Slowest relaxation of a stirred mixture of 3 species

N particles react by
2A ⇌ B + C, k = 3 forward, 4 back
A + C ⇌ B + C, k = 3 forward, 6 back
A + C ⇌ 2C, k = 3 forward, 2 back
2B ⇌ 2C, k = 27 forward, 3 back
at rates k·nn′/N, or k·n(n − 1)/N for like reactants. Bound the master equation's least nonzero decay rate Δ, over all compositions, as N → ∞.

All bounds are rounded outwards (lower ones down, upper ones up). The percentage width comes from the printed bounds.

Write dp/dt = −Hp/N. Detailed balance holds at A:B:C = 2:1:3, so H is similar to a sum of positive terms hᵢⱼ, one for each pair of particles. Two particles: H = [[6,0,0,−4,0], [0,6,0,−6,−4], [0,0,54,0,−6], [−6,−3,0,10,0], [0,−3,−54,0,10]] on AA,AC,BB,BC,CC; and H = 0 on any other pair. So a pair term has norm at most 60.451.

Upper bounds. The fractions obey a′ = −6a² − 6ac + 14bc + 2c², b′ = 3a² + 3ac − 54b² − 10bc + 6c², c′ = 3a² + 3ac + 54b² − 4bc − 8c². Near an equilibrium, linear observables are eigenfunctions up to an error of order 1/√N, so each nonzero eigenvalue x of the linearized dynamics is at least Δ. Its matrix is minus the Jacobian. For example, by composition A:B:C,
2:1:3 has [[42,−42,−14], [−21,138,−32], [−21,−96,46]]/6, x(3x² − 113x + 819) = 0, so Δ ≤ (113 − √2941)/6 ≤ 9.7949.

Lower bounds. H² sums products of pair terms that coincide (≥ 0), share one particle (T) or are disjoint (R ≥ 0). If T + tR ≥ κH for n particles and some fixed t, averaging over the n-subsets of N particles gives T + tR(n − 3)/(N − 3) ≥ κH(N − 2)/(n − 2). For large N the left side is at most H², so Δ ≥ κ/(n − 2). For n = 3, κ is the least generalized eigenvalue away from the zero mode. On the class of connected states on which H acts:
AAA,AAB,AAC,ABB,ABC,ACC,BBB,BBC,BCC,CCC: H = [[18,0,0,0,−4,0,0,0,0,0], [0,6,0,0,0,0,0,−8,0,0], [0,0,18,0,−6,−4,0,0,−8,0], [0,0,0,54,0,−6,0,0,0,0], [−18,0,−6,0,16,0,0,−12,−4,0], [0,0,−6,−54,0,22,0,0,−12,−12], [0,0,0,0,0,0,162,0,−6,0], [0,−6,0,0,−3,0,0,74,0,−18], [0,0,−6,0,−3,−6,−162,0,30,0], [0,0,0,0,0,−6,0,−54,0,30]], T = [[216,0,0,0,−72,0,0,48,16,0], [0,24,0,0,12,0,0,−512,0,144], [0,0,240,0,−84,−72,1296,72,−184,48], [0,0,0,0,0,−72,0,0,72,72], [−324,36,−84,0,204,36,0,−888,−72,216], [0,0,−108,−648,54,408,1944,432,−384,−432], [0,0,36,0,0,36,17496,0,−768,0], [54,−384,18,0,−222,72,0,3008,0,−720], [54,0,−138,324,−54,−192,−20736,0,1284,36], [0,324,36,324,162,−216,0,−2160,36,636]], κ = −11.33
That proves nothing.

Lower bounds on Δ as n grows. Knabe's version uses only the n-particle gap ε and the pair term's norm, and the other columns are κ/(n − 2):
n | largest matrix | gap ε of H ≥ | Knabe (ε − 60.451)/(n − 2) | t = 0 | t = 1 | t = 100 | seconds
3 | 10 | 4.959 | none | fails (≈ −11) | fails (≈ −11) | fails (≈ −11) | 0.01
4 | 15 | 14.77 | none | fails (≈ −3.8) | fails (≈ −1.8) | 5.01 | 0.01
5 | 21 | 28.74 | none | fails (≈ −0.96) | 2.41 | 9.64 | 0.02
7 | 36 | 54.44 | none | 2.12 | 6.02 | 9.740 | 0.02
10 | 66 | 84.85 | 3.04 | 4.21 | 7.79 | 9.766 | 0.03
15 | 136 | 134.2 | 5.673 | 5.61 | 8.70 | 9.778 | 0.07
25 | 351 | 232.4 | 7.47 | 6.19 | 9.22 | 9.7860 | 0.6

So 9.7860 ≤ Δ ≤ 9.7949, a width of 0.091% of the upper bound. A worst state (uncertified) at n = 25, t = 100 has mean composition 35:16:49%, against 33:17:50% for the best equilibrium above.